A rotor, row by row in Fourier space

(a) A particle on a ring has H = (p − 1/2)² + V on 2π-periodic functions, with p = −i d/dθ and V = −10 cos θ − (1/2) cos 3θ. Enclose its lowest energy E₀.
(b) As in (a), with V = −10 cos θ − 2 cos 3θ.
(c) As in (a), with V = −10 cos θ − 4 cos 3θ.

Bounds are rounded outwards (lower ones down, upper ones up). Gaps and percentages come from the rounded numbers as printed.

(a) On e^(inθ), H has the diagonal dₙ = (n − 1/2)², with −5 at distance 1 and −1/4 at distance 3. For weights wₙ > 0, 2|ab| ≤ ta² + b²/t with t = wₘ/wₙ on each link shows that H ≥ E if (dₙ − E)wₙ ≥ Σ|Hₙₘ|wₘ, summed over m ≠ n, in every row. Start from w = 1 and raise the weights to the least integers that work.

For E = −17/2 the weights are 2, 4, 6, 6, 4, 2 at n = −2, …, 3, and by symmetry half the rows suffice:
  n = 1: (35/4)·6 = 105/2 ≥ 5(6 + 4) + (1/4)(2 + 1) = 203/4
  n = 2: (43/4)·4 = 43 ≥ 5(6 + 2) + (1/4)(4 + 1) = 165/4
  n = 3: (59/4)·2 = 59/2 ≥ 5(4 + 1) + (1/4)(6 + 1) = 107/4
Further out w = 1, the left side is at least 83/4 and the right at most 67/4. So E₀ ≥ −17/2 = −8.5.

For E = −81/10 the weights are 2, 5, 11, 17, 17, 11, 5, 2 at n = −3, …, 4, and by symmetry half the rows suffice:
  n = 1: (167/20)·17 = 2839/20 ≥ 5(17 + 11) + (1/4)(5 + 2) = 567/4
  n = 2: (207/20)·11 = 2277/20 ≥ 5(17 + 5) + (1/4)(11 + 1) = 113
  n = 3: (287/20)·5 = 287/4 ≥ 5(11 + 2) + (1/4)(17 + 1) = 139/2
  n = 4: (407/20)·2 = 407/10 ≥ 5(5 + 1) + (1/4)(17 + 1) = 69/2
Further out w = 1, the left side is at least 567/20 and the right at most 18. So E₀ ≥ −81/10 = −8.1.

The amplitudes 1, 3, 7, 11, 11, 7, 3, 1 from n = −3 give E₀ ≤ [49/4 + 225/4 + 441/4 + 121/4 + 121/4 + 441/4 + 225/4 + 49/4 − 10(3 + 21 + 77 + 121 + 77 + 21 + 3) − (1/2)(11 + 33 + 49 + 33 + 11)]/(1 + 9 + 49 + 121 + 121 + 49 + 9 + 1) = −5761/720 < −8.001.

So −8.100 ≤ E₀ ≤ −8.001, a gap of 4.0% of the zero-point energy (2.49). Numerically (uncertified) E₀ ≈ −8.0115. On the same scale the lower bounds −8.500 and −8.100 miss it by 20% and 3.6%, and the upper by 0.42%.

(b) On e^(inθ), H has the diagonal dₙ = (n − 1/2)², with −5 at distance 1 and −1 at distance 3.

For E = −9 the weights are 2, 4, 7, 10, 10, 7, 4, 2 at n = −3, …, 4, and by symmetry half the rows suffice:
  n = 1: (37/4)·10 = 185/2 ≥ 5(10 + 7) + (4 + 2) = 91
  n = 2: (45/4)·7 = 315/4 ≥ 5(10 + 4) + (7 + 1) = 78
  n = 3: (61/4)·4 = 61 ≥ 5(7 + 2) + (10 + 1) = 56
  n = 4: (85/4)·2 = 85/2 ≥ 5(4 + 1) + (10 + 1) = 36
Further out w = 1, the left side is at least 117/4 and the right at most 23. So E₀ ≥ −9.

For E = −35/4 the weights are 2, 5, 12, 23, 33, 33, 23, 12, 5, 2 at n = −4, …, 5, and by symmetry half the rows suffice:
  n = 1: 9·33 = 297 ≥ 5(33 + 23) + (12 + 5) = 297
  n = 2: 11·23 = 253 ≥ 5(33 + 12) + (23 + 2) = 250
  n = 3: 15·12 = 180 ≥ 5(23 + 5) + (33 + 1) = 174
  n = 4: 21·5 = 105 ≥ 5(12 + 2) + (33 + 1) = 104
  n = 5: 29·2 = 58 ≥ 5(5 + 1) + (23 + 1) = 54
Further out w = 1, the left side is at least 39 and the right at most 28. So E₀ ≥ −35/4 = −8.75.

The amplitudes 1, 2, 5, 10, 14, 14, 10, 5, 2, 1 from n = −4 give E₀ ≤ [81/4 + 49 + 625/4 + 225 + 49 + 49 + 225 + 625/4 + 49 + 81/4 − 10(2 + 10 + 50 + 140 + 196 + 140 + 50 + 10 + 2) − 2(10 + 28 + 70 + 100 + 70 + 28 + 10)]/(1 + 4 + 25 + 100 + 196 + 196 + 100 + 25 + 4 + 1) = −5633/652 < −8.639.

So −8.750 ≤ E₀ ≤ −8.639, a gap of 3.3% of the zero-point energy (3.34). Numerically (uncertified) E₀ ≈ −8.6589. On the same scale the lower bounds −9.000 and −8.750 miss it by 10% and 2.7%, and the upper by 0.60%.

(c) On e^(inθ), H has the diagonal dₙ = (n − 1/2)², with −5 at distance 1 and −2 at distance 3.

For E = −21/2 the weights are 2, 4, 6, 8, 8, 6, 4, 2 at n = −3, …, 4, and by symmetry half the rows suffice:
  n = 1: (43/4)·8 = 86 ≥ 5(8 + 6) + 2(4 + 2) = 82
  n = 2: (51/4)·6 = 153/2 ≥ 5(8 + 4) + 2(6 + 1) = 74
  n = 3: (67/4)·4 = 67 ≥ 5(6 + 2) + 2(8 + 1) = 58
  n = 4: (91/4)·2 = 91/2 ≥ 5(4 + 1) + 2(8 + 1) = 43
Further out w = 1, the left side is at least 123/4 and the right at most 29. So E₀ ≥ −21/2 = −10.5.

For E = −49/5 the weights are 2, 3, 6, 12, 20, 27, 27, 20, 12, 6, 3, 2 at n = −5, …, 6, and by symmetry half the rows suffice:
  n = 1: (201/20)·27 = 5427/20 ≥ 5(27 + 20) + 2(12 + 6) = 271
  n = 2: (241/20)·20 = 241 ≥ 5(27 + 12) + 2(20 + 3) = 241
  n = 3: (321/20)·12 = 963/5 ≥ 5(20 + 6) + 2(27 + 2) = 188
  n = 4: (441/20)·6 = 1323/10 ≥ 5(12 + 3) + 2(27 + 1) = 131
  n = 5: (601/20)·3 = 1803/20 ≥ 5(6 + 2) + 2(20 + 1) = 82
  n = 6: (801/20)·2 = 801/10 ≥ 5(3 + 1) + 2(12 + 1) = 46
Further out w = 1, the left side is at least 1041/20 and the right at most 29. So E₀ ≥ −49/5 = −9.8.

The amplitudes 1, 2, 4, 7, 10, 10, 7, 4, 2, 1 from n = −4 give E₀ ≤ [81/4 + 49 + 100 + 441/4 + 25 + 25 + 441/4 + 100 + 49 + 81/4 − 10(2 + 8 + 28 + 70 + 100 + 70 + 28 + 8 + 2) − 4(7 + 20 + 40 + 49 + 40 + 20 + 7)]/(1 + 4 + 16 + 49 + 100 + 100 + 49 + 16 + 4 + 1) = −3283/340 < −9.655.

So −9.800 ≤ E₀ ≤ −9.655, a gap of 3.4% of the zero-point energy (4.30). Numerically (uncertified) E₀ ≈ −9.6960. On the same scale the lower bounds −10.500 and −9.800 miss it by 19% and 2.4%, and the upper by 0.95%.